Weighted clusters for the mixed-spin (1, 1/2) Heisenberg model on a modulated square lattice, J = (0.8, 1)

Spins 1 (A sites) and 1/2 (B and C sites) sit on an infinite square lattice with a periodic pattern of couplings. Its 2D cell has four sites (A1, A2, B, C), and B(−1,0) is B shifted by (−1,0) cells. Each cell's eight bonds form two symmetry classes:
class 1, J₁ = 0.8: A1–B, A1–B(−1,0), A2–B, A2–B(−1,0) (making one-dimensional strands)
class 2, J₂ = 1: A1–C(0,−1), A1–C(−1,−1), A2–C, A2–C(−1,0) (making one-dimensional strands)
H = Σ J Sᵢ·Sⱼ counts each bond once, with ħ = 1. Bound the ground-state energy per site, e.

Bounds are rounded outwards (lower ones down, upper ones up), and a tiny safety margin can shift even round values. Unless stated otherwise, gaps and percentages come from the printed numbers.

Let c₁, c₂ be the means of ⟨S·S⟩ over each class. Then e = 0.8 c₁ + c₂. Adding angular momenta shows 4c₁ ≥ −5/2 on a four-arm star (B, A1, A2, A1(1,0), A2(1,0)) and 4c₂ ≥ −5/2 on a four-arm star (C, A2, A1(0,1), A2(1,0), A1(1,1)). Multiplying by 0.2 and 0.25 and summing gives e ≥ −1.1250.

Any state bounds e from above. These repeat a unit along the given cell vectors, perhaps with commuting or disjoint gates on top, so that interval arithmetic can evaluate them on the infinite lattice.
optimized unit | repeated by | e ≤
four unentangled spins | (1,0) (0,1) | −0.9 + 10⁻⁶
four spins with 8 commuting gates exp(−iθSᶻSᶻ), one a bond, in local axes | (1,0) (0,1) | −1.0622
two 12-site clusters | (3,0) (0,2) | −1.0305
two 12-site clusters joined by eight 3-site gates | (3,0) (0,2) | −1.0758

For Anderson's cluster bound, spread one cell's total couplings, 3.2 for c₁ and 4 for c₂, over the matching terms in a cluster, to make an operator W. Averaged over its symmetry copies, ⟨W⟩ = 4e in the ground state, so e ≥ λ/4 for its lowest eigenvalue λ. The weights can be tuned, and other terms added with weights that cancel over equivalent places, since neither changes that average. These are six of 50 clusters tried with tuned weights, each the best trade-off of bound and simplicity in its size range, except V, picked as a weaker contrast:
I, a square: A1, B, A1(1,0), C(0,−1)
II, a class-2 bond with four of its six neighbours: A1, C(0,−1), A1(1,0), B, A2(0,−1), B(−1,0)
III, a class-1 bond with five of its six neighbours and one further site: A1, B, A1(1,0), C(0,−1), A2, B(−1,0), A2(1,0), A2(0,−1)
IV, a square with six of its eight neighbours: A1, B, A1(1,0), C(0,−1), A2, A2(1,0), B(1,0), B(−1,0), A2(0,−1), A2(1,−1)
V, C with its four neighbours and six further sites: C, A2, A1(0,1), A2(1,0), A1(1,1), B, B(0,1), B(1,0), B(−1,0), B(1,1), B(−1,1)
VI, a square with its eight neighbours: A1, B, A1(1,0), C(0,−1), A2(0,−1), A2(1,−1), C(1,−1), C(−1,−1), A2, A2(1,0), B(1,0), B(−1,0)

The table has certified lower bounds on e, with the number of free weights in brackets. The gap is from a row's best bound to the best trial state's energy, relative to that energy's magnitude, 1.0758.
cluster | sites | bonds by class | equal weights | tuned weights | added pair terms | added four-site terms | gap | seconds
I | 4 | 2+2 | −1.3501 | none free | none free | none free | 25% | <0.1
II | 6 | 3+3 | −1.2803 | −1.2537 (4) | −1.2466 (5) | −1.2466 (7) | 16% | <0.1
III | 8 | 6+3 | −1.1808 | −1.1591 (7) | −1.1569 (16) | −1.1567 (58) | 7.5% | 1
IV | 10 | 8+4 | −1.1499 | −1.1181 (4) | −1.1150 (10) | −1.1149 (42) | 3.6% | 2
V | 11 | 8+4 | −1.2269 | −1.1977 (1) | −1.1871 (3) | −1.1869 (13) | 10% | 2
VI | 12 | 8+8 | −1.1933 | −1.1169 (6) | −1.1106 (16) | not run | 3.2% | 16
On VI, tuned weights close 65% of the gap from −1.1933 and added pair terms 5.4%. The 10 sites of IV beat the 11 of V by 0.072.

Number the sites of IV from 1 to 10. Each row's terms share its weight evenly.
for | terms | equal weight | mean in a ground state of that W | tuned weight
c₁ | 1–2, 2–3 | 0.8 | −0.597 | 1.57
c₁ | 1–8, 3–7 | 0.8 | −0.665 | 0.13
c₁ | 2–5, 2–6 | 0.8 | −0.617 | 1.45
c₁ | 5–8, 6–7 | 0.8 | −0.795 | 0.05
c₂ | 1–4, 3–4 | 2 | −0.601 | 2.06
c₂ | 4–9, 4–10 | 2 | −0.629 | 1.94
Equal weights let c₁ be −0.795 on 5–8 but −0.597 on the equivalent 1–2. Tuning gives these two terms the weights 0.025 and 0.79, and both means become −0.621 in a mixture of the tuned W's lowest states. For total Sᶻ = 2, 3, 4, 5, 6, W's lowest levels are −4.4722, −4.4722, −4.4722, −4.3838, −4.2791, and no other sector goes below the least of them. With these rounded weights, interval Cholesky factorization proves W ≥ −4.4723, so e ≥ −1.1181.

That optimum still tells apart operators that the lattice makes equivalent. Added terms equalize the sets (a) and (b) in turn, each the best of up to four tried, using three of the six further free weights.
set | added terms | mean just before its turn | weight
(a) | S·S on 2–9, 2–10 | −0.409 | 0.15
(a) | S·S on 7–10, 8–9 | −0.553 | −0.15
(b) | S·S on 1–3 | 0.995 | 0
(b) | S·S on 5–6 | 1.000 | 0.18
(b) | S·S on 9–10 | 0.983 | −0.18
The six earlier weights are now 1.59, 0.14, 1.47, 0, 2.06, 1.94. With this rounding, W ≥ −4.4618, so e ≥ −1.1155, a gain of 0.0026. With unrounded weights, the two steps bring 85% and 15% of the gain. The table's −1.1150 comes from a separate certificate, with all ten free weights tuned to seven decimals.

The best lower bound is the table's entry for VI with added pair terms, whose certificate isn't printed. So −1.1106 ≤ e ≤ −1.0758, which is 0.1758 to 0.2106 below the unentangled state's −0.9. Quantum Monte Carlo on 880 sites at temperature 1/20 gives an uncertified −1.0861 ± 0.0002, 70% of the way from the lower bound to the upper.
uncertified mean | optimum of cluster VI | best trial state | difference × coefficient in e
c₁ | −0.6158 | −0.5990 | 0.0134
c₂ | −0.6179 | −0.5967 | 0.0212
The last column adds up to 0.0346, which differs from cluster VI's gap of 0.0348 owing to rounding.

Retuning cluster IV, without added terms, at other values of J₁ gives these bounds, beside its uncertified means:
J₁ | e ≥ | c₁ | c₂
0.2 | −0.7464 | −0.62 | −0.62
0.4 | −0.8700 | −0.62 | −0.62
0.6 | −0.9940 | −0.62 | −0.62
1 | −1.2423 | −0.62 | −0.62
1.2 | −1.3666 | −0.62 | −0.62
1.6 | −1.6152 | −0.62 | −0.62
Used as a trial state at another J₁, the original ground state has energy e + (c₁)(J₁ − 0.8), which can't be below that row's bound. Since e ≤ −1.0758, J₁ = 1.6 gives c₁ ≥ (−1.6152 + 1.0758)/0.8 ≥ −0.675 and J₁ = 0.2 gives c₁ ≤ (−0.7464 + 1.0758)/(−0.6) ≤ −0.549.